Adding strictly correlated electrons to 9 sites of a Lieb lattice

A finite lattice model has any number of electrons, at most one per site. The sites are A (0,0), B (1,0), C (2,0), D (3,0), E (0,1), F (2,1), G (1,2), H (2,2), J (3,2):

  A B C D
  E   F
    G H J

The Coulomb pair energy 120/r is rounded to w = 120, 85, 60, 54, 42, 40, 38, 33 at squared distances r² = 1, 2, 4, 5, 8, 9, 10, 13. For 0 ≤ x ≤ 0.8 the mean occupations are ρ = A 0.4, B 0.5, C 0.5, D 0.6, E 0.2, F 0.2 + x, G x, H 0.2, J 0.1 + x. A plan is a mixture of configurations (lists of occupied sites) with these means, and V(x) is the least mean repulsion of any plan.

The pair energies are
    B   C   D   E   F  G   H   J
A 120  60  40 120  54 54  42  33
B     120  60  85  85 60  54  42
C         120  54 120 54  60  54
D              38  85 42  54  60
E                  60 85  54  38
F                     85 120  85
G                        120  60
H                            120

Lower bounds. For a potential u on the sites, let c be the least of repulsion minus summed u over the 512 configurations. Averaging over a plan gives V(x) ≥ c + Σ u_i ρ_i(x), a line of slope u_F + u_G + u_J. Each u below is optimal at the stated x, and a configuration that attains c is in brackets.
1. At x = 0, u = (129, 180, 209, 158, 123, 170, 102, 102, 87) has c = 162 − 440 = −278 (ACH) and Σuρ = 428.6 + 359x, so V ≥ 150.6 + 359x.
2. At x = 0.8, u = (270, 336, 406, 345, 287, 458, 313, 402, 345) has c = 659 − 1792 = −1133 (ACFGJ) and Σuρ = 949.9 + 1116x, so V ≥ −183.1 + 1116x.
3. Lines 1 and 2 cross at x ≈ 0.44, where u = (218, 281, 316, 262, 223, 336, 245, 286, 243) has c = 577 − 1284 = −707 (ACDGJ) and Σuρ = 736.2 + 824x, so V ≥ 29.2 + 824x.
4. Lines 1 and 3 cross at x ≈ 0.26, where u = (179, 230, 265, 214, 183, 266, 175, 198, 176) has c = 376 − 856 = −480 (ACDH) and Σuρ = 594.5 + 617x, so V ≥ 114.5 + 617x.
5. Lines 2 and 3 cross at x ≈ 0.73, where u = (222, 288, 358, 297, 237, 385, 263, 329, 272) has c = 659 − 1500 = −841 (ACFGJ) and Σuρ = 807.4 + 920x, so V ≥ −33.6 + 920x.
6. Lines 1 and 4 cross at x ≈ 0.14, where u = (179, 230, 259, 206, 178, 225, 157, 155, 140) has c = 370 − 801 = −431 (ACDG) and Σuρ = 565.3 + 522x, so V ≥ 134.3 + 522x.
7. Lines 3 and 4 cross at x ≈ 0.41, where u = (172, 230, 265, 216, 177, 278, 187, 216, 185) has c = 406 − 900 = −494 (ACFJ) and Σuρ = 598.6 + 650x, so V ≥ 104.6 + 650x.
8. Lines 3 and 5 cross at x ≈ 0.65, where u = (222, 288, 323, 262, 231, 344, 257, 298, 247) has c = 577 − 1311 = −734 (ACDGJ) and Σuρ = 750.8 + 848x, so V ≥ 16.8 + 848x.
9. Lines 2 and 5 cross at x ≈ 0.76, where u = (222, 288, 358, 297, 237, 408, 263, 352, 295) has c = 659 − 1546 = −887 (ACFGJ) and Σuρ = 818.9 + 966x, so V ≥ −68.1 + 966x.
10. Lines 4 and 6 cross at x ≈ 0.21, where u = (177, 228, 265, 214, 181, 247, 173, 179, 159) has c = 370 − 829 = −459 (ACDG) and Σuρ = 583 + 579x, so V ≥ 124 + 579x.
11. Lines 3 and 8 cross at x ≈ 0.52, where u = (222, 288, 323, 262, 227, 344, 253, 294, 247) has c = 577 − 1307 = −730 (ACDGJ) and Σuρ = 749.2 + 844x, so V ≥ 19.2 + 844x.
12. Lines 6 and 10 cross at x ≈ 0.18, where u = (181, 232, 259, 204, 180, 236, 168, 164, 149) has c = 370 − 812 = −442 (ACDG) and Σuρ = 571.2 + 553x, so V ≥ 129.2 + 553x.
13. Lines 6 and 12 cross at x ≈ 0.16, where u = (181, 232, 259, 204, 180, 227, 159, 155, 140) has c = 370 − 803 = −433 (ACDG) and Σuρ = 566.7 + 526x, so V ≥ 133.7 + 526x.

Upper bounds. At both ends, and wherever the highest line changes, a plan attains it:
x = 0: 0.2 ACH + 0.2 BD + 0.2 BDF + 0.1 AC + 0.1 ACJ + 0.1 BDE + 0.1 CDE costs 0.2·162 + 0.2·60 + 0.2·230 + 0.1·60 + 0.1·147 + 0.1·183 + 0.1·212 = 150.6.
Lines 1 and 6, x = 16.3/163 = 0.1: 0.3 BDF + 0.2 ACH + 0.2 ACJ + 0.1 BDE + 0.1 BDG + 0.1 CDE costs 0.3·230 + 0.2·162 + 0.2·147 + 0.1·183 + 0.1·162 + 0.1·212 = 186.5.
Lines 6 and 13, x = 0.6/4 = 0.15: 0.35 BDF + 0.2 ACH + 0.1 ACDG + 0.1 ACJ + 0.1 CEJ + 0.05 BDE + 0.05 BDEJ + 0.05 BDG costs 0.35·230 + 0.2·162 + 0.1·370 + 0.1·147 + 0.1·146 + 0.05·183 + 0.05·323 + 0.05·162 = 212.6.
Lines 13 and 12, x = 4.5/27 = 1/6: 1/3 BDF + 0.2 ACH + 0.1 ACDG + 0.1 BDEJ + 0.1 CEJ + 1/15 ACJ + 1/15 BDG + 1/30 ACF costs (1/3)·230 + 0.2·162 + 0.1·370 + 0.1·323 + 0.1·146 + (1/15)·147 + (1/15)·162 + (1/30)·234 = 6641/30.
Lines 12 and 10, x = 5.2/26 = 0.2: 0.4 BDF + 0.2 ACH + 0.1 ACDG + 0.1 ACGJ + 0.1 BDEJ + 0.1 CEJ costs 0.4·230 + 0.2·162 + 0.1·370 + 0.1·315 + 0.1·323 + 0.1·146 = 239.8.
Lines 10 and 4, x = 9.5/38 = 0.25: 0.4 BDF + 0.25 ACGJ + 0.1 ACH + 0.1 BDEJ + 0.05 ACDH + 0.05 CDEH + 0.05 CEF costs 0.4·230 + 0.25·315 + 0.1·162 + 0.1·323 + 0.05·376 + 0.05·380 + 0.05·234 = 268.75.
Lines 4 and 7, x = 9.9/33 = 0.3: 0.4 BDF + 0.3 ACGJ + 0.1 ACFJ + 0.1 BDEH + 0.1 CDEH costs 0.4·230 + 0.3·315 + 0.1·406 + 0.1·345 + 0.1·380 = 299.6.
Lines 7 and 3, x = 75.4/174 = 13/30: 11/30 ACFJ + 4/15 BDFG + 2/15 BDGJ + 0.1 BDEH + 0.1 CDEH + 1/30 ACGJ costs (11/30)·406 + (4/15)·417 + (2/15)·324 + 0.1·345 + 0.1·380 + (1/30)·315 = 5794/15.
Lines 3 and 11, x = 10/20 = 0.5: 0.2 ACGJ + 0.2 BDFG + 0.2 BDFH + 0.1 ACDGJ + 0.1 ACFJ + 0.1 BDEFJ + 0.1 CEFJ costs 0.2·315 + 0.2·417 + 0.2·458 + 0.1·577 + 0.1·406 + 0.1·638 + 0.1·411 = 441.2.
Lines 11 and 8, x = 2.4/4 = 0.6: 0.2 ACFGJ + 0.2 BDFH + 0.1 ACDGJ + 0.1 ACGJ + 0.1 BDEFJ + 0.1 BDFG + 0.1 BDFGJ + 0.1 CEFJ costs 0.2·659 + 0.2·458 + 0.1·577 + 0.1·315 + 0.1·638 + 0.1·417 + 0.1·664 + 0.1·411 = 525.6.
Lines 8 and 5, x = 50.4/72 = 0.7: 0.4 ACFGJ + 0.3 BDFGJ + 0.1 BDEFJ + 0.1 BDFH + 0.1 CDEH costs 0.4·659 + 0.3·664 + 0.1·638 + 0.1·458 + 0.1·380 = 610.4.
Lines 5 and 9, x = 34.5/46 = 0.75: 0.4 ACFGJ + 0.35 BDFGJ + 0.05 BDEFH + 0.05 BDEFJ + 0.05 BDFH + 0.05 CDEFH + 0.05 CDEHJ costs 0.4·659 + 0.35·664 + 0.05·695 + 0.05·638 + 0.05·458 + 0.05·765 + 0.05·652 = 656.4.
Lines 9 and 2, x = 115/150 = 23/30: 0.4 BDFGJ + 11/30 ACFGJ + 1/15 BDEFH + 1/15 CDEFH + 1/30 ACFHJ + 1/30 BDEFJ + 1/30 CDEHJ costs 0.4·664 + (11/30)·659 + (1/15)·695 + (1/15)·765 + (1/30)·748 + (1/30)·638 + (1/30)·652 = 672.5.
x = 0.8: 0.4 ACFGJ + 0.4 BDFGJ + 0.1 BDEFHJ + 0.1 CDEFH costs 0.4·659 + 0.4·664 + 0.1·1040 + 0.1·765 = 709.7.
Mixing neighbouring plans attains it in between, so V is exact throughout. Its greatest sag below its end-to-end chord is 67.18, and relative to that the largest gap was 124% with 2 lines, 47% with 3, 10% with 4, 9.7% with 5, 5.5% with 6, 4.9% with 7, 2.4% with 8 or 9, 0.75% with 10 or 11 and 0.086% with 12.

At a kink two potentials are optimal, so their difference stops a combination of counts n from fluctuating:
x | slope | in every optimal plan
0.1 | 359 → 522 | 55n(EFG) + 53n(HJ) + 50n(ABC) + 48n(D) = 153, and also n(DHJ) = 1
0.15 | 522 → 526 | n(ABEFG) − n(D) = 1
1/6 | 526 → 553 | n(FGHJ) = 1
0.2 | 553 → 579 | 15n(H) + 11n(F) + 10n(DJ) + 6n(C) + 5n(G) + n(E) − 4n(AB) = 17, and also n(EFGH) = 1
0.25 | 579 → 617 | 19n(FH) + 17n(J) + 2n(ABEG) = 21, and also n(FHJ) = 1
0.3 | 617 → 650 | 18n(H) + 12n(FG) + 9n(J) + 2n(D) − 6n(E) − 7n(A) = 14, and also n(DJ) = 1
13/30 | 650 → 824 | 70n(H) + 58n(FGJ) + 51n(BC) + 46n(ADE) = 213, and also n(ADEFGHJ) = 3
0.5 | 824 → 844 | 8n(FGH) + 7n(BC) + 4n(AEJ) = 23, and also n(FGHJ) = 2
0.6 | 844 → 848 | n(EGH) = 1
0.7 | 848 → 920 | 41n(F) + 35n(CD) + 31n(H) + 25n(J) + 6n(EG) = 107, and also n(HJ) = 1
0.75 | 920 → 966 | n(FHJ) = 2
23/30 | 966 → 1116 | 25n(EFGHJ) + 24n(ABCD) = 123
For any bias b between 650 and 824, V(x) − bx is least at x = 13/30. Of the slope's overall rise of 757, the kinks where the total number is sharp carry 163 at x = 0.1 (three electrons), 174 at x = 13/30 (four electrons) and 150 at x = 23/30 (five electrons).